Delsarte–Yudin bounds for 124 particles on the sphere S⁷ with the image-screened repulsion 1/r − 1/√(r² + 1)

N = 124 classical particles lie on the unit sphere in ℝ⁸, and r is the chord between two. The energy E sums 1/r − 1/√(r² + 1) over all 7626 pairs, and E₀ is its minimum.

Bounds are rounded outwards (lower ones down, upper ones up). Gaps come from the printed bounds, and shares of the gap are rounded so that they add up.

Write 1/r − 1/√(r² + 1) as f(t), with t = x·y = 1 − r²/2. The zonal polynomials of S⁷ are P₁ = t, P₂ = (8t² − 1)/7, P₃ = (10t³ − 3t)/7, P₄ = (40t⁴ − 20t² + 1)/21, P₅ = (56t⁵ − 40t³ + 5t)/21, P₆ = (896t⁶ − 840t⁴ + 180t² − 5)/231, … By the addition theorem, each structure factor S_k = 1 + (1/62) Σ_pairs P_k(t) is a sum of squares. For h = Σ c_k P_k,
E = 7688 c₀ − 62 h(1) + Σ_pairs (f − h) + 62 Σ_(k≥1) c_k S_k,
so E₀ ≥ 7688 c₀ − 62 h(1) if h ≤ f and c₁, c₂, … ≥ 0.

Where should h touch f? The uniform moments are ⟨t^j⟩ = 0, 1/8, 0, 3/80, 0, 1/64, … If S₁ to S_m vanished, a particle's 123 partners would have Σ t^j = 124⟨t^j⟩ − 1 = −1, 29/2, −1, 73/20, −1, 15/16, … up to j = m. Rule m, the Gauss or Radau quadrature for these sums, puts w partners at each root t of a polynomial. As f's derivatives are nonnegative, its Hermite interpolant there is an h ≤ f. Each has c_k ≥ 0, and proves E₀ ≥ 62 Σ w f. The last column is the rule's own 1 + Σ w P_(m+1)(t), which no real configuration can make negative. All entries are calculated from the unrounded t and w.
m | polynomial | t (w) | f(t) | lower bound | S_(m+1)
1 | 123t + 1 | −0.008 (123) | 0.1285 | 979 | −17
2 | (t + 1)(244t − 27) | −1 (13.15), 0.111 (109.85) | 0.05279, 0.1499 | 1063.9 | −17
3 | 230t² + 14t − 27 | −0.374 (57.51), 0.314 (65.49) | 0.08667, 0.2043 | 1138.4 | −3.6
4 | (t + 1)(270t² − 26t − 27) | −1 (2.3), −0.272 (67.39), 0.368 (53.3) | 0.05279, 0.09579, 0.2249 | 1150.94 | −2.8
5 | 200t³ + 70t² − 46t − 7 | −0.628 (15.45), −0.135 (65.14), 0.413 (42.4) | 0.06948, 0.1107, 0.2446 | 1156.69 | 0.84
At m = 6 the rule needs w = −1.9 at t = −1. Rule 5 has S₇ = 2.9, S₈ = 1.2, S₉ = −0.37, S₁₀ = 0.98, S₁₁ = 1.5.

For an explicit h of degree 5, round the nodes to −0.6, −0.6, −0.1, −0.1, 0.4, 0.4 (doubled where h is tangent). Calculated unrounded and shown to 6 decimals, f's divided differences are
order 0: 0.071067, 0.071067, 0.115183, 0.115183, 0.238671, 0.238671
order 1: 0.058514, 0.088232, 0.131762, 0.246976, 0.454271
order 2: 0.059435, 0.08706, 0.230429, 0.41459
order 3: 0.055249, 0.14337, 0.368321
order 4: 0.088121, 0.224951
order 5: 0.13683
h = 0.071067 + 0.058514(t + 0.6) + 0.059435(t + 0.6)² + 0.055249(t + 0.6)²(t + 0.1) + 0.088121(t + 0.6)²(t + 0.1)² + 0.13683(t + 0.6)²(t + 0.1)²(t − 0.4)
= 0.129681 + 0.159653t + 0.16312t² + 0.18546t³ + 0.224951t⁴ + 0.13683t⁵
= 0.158507 + 0.232395 P₁ + 0.241146 P₂ + 0.198237 P₃ + 0.118099 P₄ + 0.051311 P₅.
Here f − h = (t + 0.6)²(t + 0.1)²(t − 0.4)² f⁽⁶⁾(ξ)/720 ≥ 0, h(1) = 0.999695 and E₀ ≥ 1156.6.

Rule 5 violates S₉ ≥ 0. Linear programs go further, with h ≤ f proved in interval arithmetic.
degree | k > 5 held at S_k ≈ 0 | nearest shells t (w) with w ≥ 0.01, uncertified | lower bound | next S_k ≤ −0.002 (k ≤ 20) | seconds
9 | 9 | −0.421 (12.42), −0.108 (59.42), 0.416 (41.39) | 1156.91 | – | 0.1

The best of 409 numerical descents has, numerically, 97 kinds of site, with t from −0.872 to 0.580. Its verified energy gives 1156.91 ≤ E₀ ≤ 1158.62. Random positions average 1233.74, so the correlation energy (the amount that the upper bound saves) is 75.12. Relative to the correlation energy, the gap is 239% at degree 1, 126% at 2, 27% at 3, 10% at 4, 2.6% at 5 and 2.3% at 9.

Of the remaining gap of 1.71, Σ (f − h) supplies 57.9% (all shares are uncertified, and from unrounded values). Here the trial's pairs are assigned to the relaxed optimum's nearest shell in t:
r | partners, relaxed | partners, trial | share of gap
1.080 | 41.4 | 43.58 | 46.1%
1.489 | 59.4 | 51.35 | 6.9%
1.686 | 12.4 | 20.31 | 0.6%
1.829 | 9.77 | 7.76 | 4.3%
The S_k supply 42.1%. Forbidding P_k at degree 9 adds the last column to the relative gap. A 0 means zero within the solvers' tolerance.
k | c_k | relaxed S_k | trial S_k | share of gap | loss
1 | 0.232 | 0 | 6.4×10⁻⁸ | under 0.1% | 723%
2 | 0.242 | 0 | 0.00012 | 0.1% | 217%
3 | 0.199 | 0 | 0.00098 | 0.7% | 108%
4 | 0.119 | 0 | 0.010 | 4.6% | 23%
5 | 0.0490 | 0 | 0.064 | 11.4% | 6.9%
6 | 0 | 1.0 | 1.5 | 0% | 0
7 | 0 | 2.6 | 1.9 | 0% | 0
8 | 0 | 1.2 | 0.82 | 0% | 0
9 | 0.0103 | 0 | 0.67 | 25.3% | 0.30%

No slack term can exceed the gap, so a ground state has every r ≥ 0.27 (by interval bounds on the last f − h; the trial's least is 0.917) and S₁ ≤ 1.71/(62c₁) ≤ 0.12, or |Σx| ≤ 3.9.